Two-electron density-matrix bounds for triplet diaminocarbene (H₂NCNH₂) with its H1–N1–C–N2 dihedral at 0°, (6e, 6o)

The model geometry, chosen for the triplet, is C2, with these bond lengths in Å: each C–N 1.38; N1–H1, N2–H4 1.02; N1–H2, N2–H3 1.01. Angles: N2–C–N1 124°, H1–N1–C 117°, H2–N1–C 115°. Dihedrals: N2–C–N1–H1 −80°, H2–N1–C–N2 147°. From there the two halves turn rigidly about C–N1, until the dihedral H1–N1–C–N2 is 0°. H is the Coulomb Hamiltonian of 6 electrons in the 6 natural orbitals of a triplet CASSCF/cc-pVDZ solution, with 9 inner orbitals kept full. This finite model is defined by its integrals in double precision, and its lower bounds say nothing about the continuum.

Orbitals (main atomic weights):
1: σ(C–N1); N1 2p 51%, C 2p 24%
2: σ(N1–H1); N1 2p 53%, H1 1s 35%
3: on C; C 2p 80%, C 2s 8%
4: on C; C 2p 62%, C 2s 18%
5: σ*(N1–H1); H1 1s 51%, N1 2p 22%
6: σ*(C–N1); C 2p 31%, N1 2p 30%, C 2s 18%

The determinant Φ with occupations |221100⟩ and unpaired spins up lies at −148.9876 hartree. E is H's lowest triplet eigenvalue, in millihartree (mEh) from there, and −E will be called the correlation energy. How closely does each positivity condition bound E, and what does it forbid?

Energy bounds are rounded outwards (lower ones down, upper ones up). The gaps and percentages that follow come from the printed numbers, and are rounded down where marked ≥.

⟨H⟩ is linear in the one- and two-electron density matrices (the moments), so its minimum under conditions that every state obeys is a lower bound, here certified in interval arithmetic. The minimizing moments are called the optimum. With annihilators a, occupations n = a†a and their total N, ⟨B†B⟩ ≥ 0 for any linear combination B of monomials aa (D), a†a† (Q) or a†a (G). For aaa (T1) or a†aa (T2), the three-electron terms cancel in ⟨B†B + BB†⟩ ≥ 0. With S_z = S = 1, the sum rules are ⟨X(N↑ − 4)⟩ = ⟨X(N↓ − 2)⟩ = ⟨XS₊⟩ = 0 for X = 1 or a†a. They fix 6 ↑↑, 8 ↑↓ and 1 ↓↓ electron pairs, and 1, 8 and 6 hole pairs. The 948 distinct moments fill blocks of these sizes.
operators | size
D, Q, ΔS_z = 0 | 36
D, Q, ΔS_z = ±1 | 15
G, ΔS_z = 0 | 72
G, ΔS_z = ±1 | 36
T1, ΔS_z = ±1/2 | 90
T1, ΔS_z = ±3/2 | 20
T2, ΔS_z = ±1/2 | 306
T2, ΔS_z = ±3/2 | 90

H couples Φ by V = 173 mEh to a function with occupations |201120⟩ that lies Δ = 1966 above it, so those two alone reach about Δ/2 − √(V² + Δ²/4) = −15. Full CI (189 triplet functions) gives a state Ψ with the leading weights |221100⟩ 0.981, |201120⟩ 0.0071, |021102⟩ 0.0043, |111111⟩ 0.0018, |021111⟩ 0.00071, |121101⟩ 0.00060 and occupations 1.984, 1.981, 1.000, 1.000, 0.020, 0.016. Ψ proves E ≤ −40.2323 and is numerically exact, so a lower bound's gap to that is its own slack. Among cheaper upper bounds, CISD (96 functions) gives −39.82 and CISDT (170 functions) gives −39.88, with excitations counted by orbital occupations.

In the ladder, Pauli caps each spin orbital at one electron. An eigenvalue is the least value of a condition's mean square over B with coefficients of norm 1, and the last column has those below −10⁻⁵ of the next two conditions, at each optimum.
conditions | E ≥ | gap | gap over −E | seconds | eigenvalues
D | −2093 | 2052.7677 | 5102% | 0.6 | Q −2.0, G −6.3
D+Pauli | −1298 | 1257.7677 | 3126% | 0.5 | Q −0.98, G −3.6
DQ | −102.9 | 62.6677 | 156% | 0.6 | G −0.15, T1 −0.065
DG | −42.46 | 2.2277 | 5.5% | 0.8 | Q −0.0069, T1 −0.0070
DQG | −41.451 | 1.2187 | 3.0% | 1 | T1 −0.0012, T2 −0.0019
DQG+T1 | −40.3792 | 0.1469 | 0.37% | 1.5 | T2 −0.00015
DQG+T2 | −40.2467 | 0.0144 | 0.036% | 9.3 | –
DQG+T1+T2 | −40.2465 | 0.0142 | 0.035% | 11 | –

D alone lets orbital 2 [σ(N1–H1)] hold 2.80 electrons, and Pauli closes 39% of the D gap.

The D+Pauli optimum violates Q, for example on orbitals 2 [σ(N1–H1)] and 4 [on C]. For B = a†₂↑a†₄↑, B†B = (1−n₂↑)(1−n₄↑) = 1 − n₂↑ − n₄↑ + n₂↑n₄↑ has the rounded mean 0.000 in Ψ, but −0.771 in that optimum. In all, Q closes 95% of the D+Pauli gap. Imposing this inequality alone gives E ≥ −1287, or 0.9% of the gain from Q. All of Q on these 2 orbitals gives E ≥ −1099, or 17% of that gain.

The DQ optimum violates G, for example on orbitals 1 [σ(C–N1)], 2 [σ(N1–H1)], 5 [σ*(N1–H1)] and 6 [σ*(C–N1)]. Take B₁ = a†₆↑a₁↑, B₂ = a†₆↓a₁↓, B₃ = a†₂↓a₅↓ and B₄ = a†₂↑a₅↑.
rounded mean of | Ψ | DQ
B₁†B₁ = n₁↑(1−n₆↑) = n₁↑ − n₁↑n₆↑ | 0.991 | 0.974
B₂†B₂ = n₁↓(1−n₆↓) = n₁↓ − n₁↓n₆↓ | 0.991 | 0.973
B₃†B₃ = (1−n₂↓)n₅↓ = n₅↓ − n₂↓n₅↓ | 0.009 | 0.023
B₄†B₄ = (1−n₂↑)n₅↑ = n₅↑ − n₂↑n₅↑ | 0.009 | 0.022
B₁†B₂ = a†₁↑a₆↑a†₆↓a₁↓ = −a†₁↑a†₆↓a₆↑a₁↓ | 0.001 | 0.000
B₁†B₃ = a†₁↑a₆↑a†₂↓a₅↓ = −a†₁↑a†₂↓a₆↑a₅↓ | 0.024 | 0.116
B₁†B₄ = a†₁↑a₆↑a†₂↑a₅↑ = −a†₁↑a†₂↑a₆↑a₅↑ | 0.018 | 0.136
B₂†B₃ = a†₁↓a₆↓a†₂↓a₅↓ = −a†₁↓a†₂↓a₆↓a₅↓ | 0.018 | 0.133
B₂†B₄ = a†₁↓a₆↓a†₂↑a₅↑ = −a†₁↓a†₂↑a₆↓a₅↑ | 0.024 | 0.124
B₃†B₄ = a†₅↓a₂↓a†₂↑a₅↑ = −a†₂↑a†₅↓a₅↑a₂↓ | 0.001 | 0.000
For B = B₁ + B₂ − 3B₃ − 3B₄, the last column gives ⟨B†B⟩ = 0.974 + 0.973 + 9×0.023 + 9×0.022 + 2×0.000 − 6×0.116 − 6×0.136 − 6×0.133 − 6×0.124 + 18×0.000 = −0.702, against 1.660 in Ψ. In all, G closes 98% of the DQ gap. Imposing this 4×4 block alone gives E ≥ −93.9, or 15% of the gain from G. All of G on these 4 orbitals gives E ≥ −62.3, or 66% of that gain.

The DG optimum violates Q, for example on orbitals 1 [σ(C–N1)], 2 [σ(N1–H1)] and 5 [σ*(N1–H1)]. Take B₁ = a†₅↑a†₅↓, B₂ = a†₂↑a†₂↓ and B₃ = a†₁↑a†₁↓.
rounded mean of | Ψ | DG
B₁†B₁ = (1−n₅↑)(1−n₅↓) = 1 − n₅↑ − n₅↓ + n₅↑n₅↓ | 0.9882 | 0.9885
B₂†B₂ = (1−n₂↑)(1−n₂↓) = 1 − n₂↑ − n₂↓ + n₂↑n₂↓ | 0.0079 | 0.0079
B₃†B₃ = (1−n₁↑)(1−n₁↓) = 1 − n₁↑ − n₁↓ + n₁↑n₁↓ | 0.0058 | 0.0061
B₁†B₂ = a₅↓a₅↑a†₂↑a†₂↓ = a†₂↑a†₂↓a₅↓a₅↑ | −0.0841 | −0.0872
B₁†B₃ = a₅↓a₅↑a†₁↑a†₁↓ = a†₁↑a†₁↓a₅↓a₅↑ | −0.0117 | −0.0280
B₂†B₃ = a₂↓a₂↑a†₁↑a†₁↓ = a†₁↑a†₁↓a₂↓a₂↑ | 0.0011 | −0.0016
For B = B₁ + 8B₂ + 4B₃, the last column gives ⟨B†B⟩ = 0.9885 + 64×0.0079 + 16×0.0061 − 16×0.0872 − 8×0.0280 − 64×0.0016 = −0.1299, against 0.2178 in Ψ. In all, Q closes 45% of the DG gap. Imposing this 3×3 block alone gives E ≥ −42.32, or 14% of the gain from Q. All of Q on these 3 orbitals gives E ≥ −42.213, or 24% of that gain.

The DQG optimum violates T1, for example on orbitals 1 [σ(C–N1)], 2 [σ(N1–H1)] and 5 [σ*(N1–H1)]. Take B₁ = a₅↓a₂↓a₂↑ and B₂ = a₅↓a₂↓a₁↑ (braces are anticommutators).
rounded mean of | Ψ | DQG
{B₁†, B₁} = n₂↑n₂↓n₅↓ + (1−n₂↑)(1−n₂↓)(1−n₅↓) = 1 − n₂↑ − n₂↓ − n₅↓ + n₂↑n₂↓ + n₂↑n₅↓ + n₂↓n₅↓ | 0.00098 | 0.00077
{B₂†, B₂} = n₁↑n₂↓n₅↓ + (1−n₁↑)(1−n₂↓)(1−n₅↓) | 0.00054 | 0.00034
{B₁†, B₂} = [n₂↓n₅↓ − (1−n₂↓)(1−n₅↓)]a†₂↑a₁↑ = −(1 − n₂↓ − n₅↓)a†₂↑a₁↑ | −0.00050 | −0.00077
In the last column the cross term's size exceeds the Cauchy–Schwarz limit √(0.00077×0.00034) = 0.00051. For B = B₁ + B₂, ⟨B†B + BB†⟩ = 0.00077 + 0.00034 − 2×0.00077 = −0.00043, against 0.00052 in Ψ. In all, T1 closes 88% of the DQG gap. Imposing this 2×2 block alone gives E ≥ −41.443, or 0.7% of the gain from T1. All of T1 on these 3 orbitals gives E ≥ −41.409, or 3.9% of that gain.

The DQG optimum violates T2, for example on orbitals 1 [σ(C–N1)], 2 [σ(N1–H1)], 5 [σ*(N1–H1)] and 6 [σ*(C–N1)]. Take B₁ = a†₆↑a₅↓a₁↓, B₂ = a†₅↑a₅↓a₁↓ and B₃ = a†₆↑a₅↓a₂↓.
rounded mean of | Ψ | DQG
{B₁†, B₁} = n₁↓n₅↓(1−n₆↑) + (1−n₁↓)(1−n₅↓)n₆↑ = n₆↑ + n₁↓n₅↓ − n₁↓n₆↑ − n₅↓n₆↑ | 0.01333 | 0.01247
{B₂†, B₂} = n₁↓(1−n₅↑)n₅↓ + (1−n₁↓)n₅↑(1−n₅↓) | 0.00219 | 0.00204
{B₃†, B₃} = n₂↓n₅↓(1−n₆↑) + (1−n₂↓)(1−n₅↓)n₆↑ | 0.00075 | 0.00073
{B₁†, B₂} = −[n₁↓n₅↓ − (1−n₁↓)(1−n₅↓)]a†₅↑a₆↑ = (1 − n₁↓ − n₅↓)a†₅↑a₆↑ | −0.00261 | −0.00249
{B₁†, B₃} = [n₅↓(1−n₆↑) − (1−n₅↓)n₆↑]a†₁↓a₂↓ = (n₅↓ − n₆↑)a†₁↓a₂↓ | −0.00250 | −0.00278
{B₂†, B₃} = −[n₅↓ + (1−n₅↓)]a†₁↓a†₆↑a₅↑a₂↓ = −a†₁↓a†₆↑a₅↑a₂↓ | −0.00001 | −0.00054
For B = B₁ + 2B₂ + 3B₃, the last column gives ⟨B†B + BB†⟩ = 0.01247 + 4×0.00204 + 9×0.00073 − 4×0.00249 − 6×0.00278 − 12×0.00054 = −0.00592, against 0.00328 in Ψ. In all, T2 closes 99% of the DQG gap. Imposing this 3×3 block alone gives E ≥ −41.434, or 1.4% of the gain from T2. All of T2 on these 4 orbitals gives E ≥ −40.935, or 43% of that gain.

T2 closes 90% of the DQG+T1 gap. Its eigenvalue −0.00015 at that optimum belongs to B = 0.40 n₅↑a₂↑ + 0.38 n₅↓a₂↑ + 0.33 a†₂↓a₅↓a₂↑ − 0.24 n₂↓a₂↑ + 0.22 a†₁↓a₆↓a₂↑ + …

The optima's moments, here and above, are uncertified. In this selection, n with no arrow counts both spins, and S is an orbital's spin.
rounded mean of | Ψ | DQG+T1+T2 | DQG+T1 | DQG | DQ
n₁ | 1.984 | 1.984 | 1.984 | 1.983 | 1.953
n₂ | 1.981 | 1.981 | 1.980 | 1.980 | 1.951
n₃ | 1.000 | 1.000 | 1.000 | 1.000 | 1.001
n₄ | 1.000 | 1.000 | 1.000 | 1.000 | 1.000
n₅ | 0.020 | 0.020 | 0.020 | 0.020 | 0.049
n₆ | 0.016 | 0.016 | 0.016 | 0.017 | 0.047
a†₅↑a†₅↓a₂↓a₂↑ | −0.084 | −0.084 | −0.084 | −0.086 | −0.138
a†₆↑a†₆↓a₁↓a₁↑ | −0.066 | −0.066 | −0.066 | −0.068 | −0.139
a†₅↑a†₅↓a₁↓a₁↑ | −0.012 | −0.012 | −0.012 | −0.014 | −0.020
S₃·S₄ | 0.249 | 0.249 | 0.249 | 0.249 | 0.245

So −40.2465 ≤ E ≤ −40.2323. CISD provably holds at least 39.82/41.451 ≥ 96.0% of the correlation energy by DQG, and 39.82/40.2465 ≥ 98.9% by DQG+T1+T2.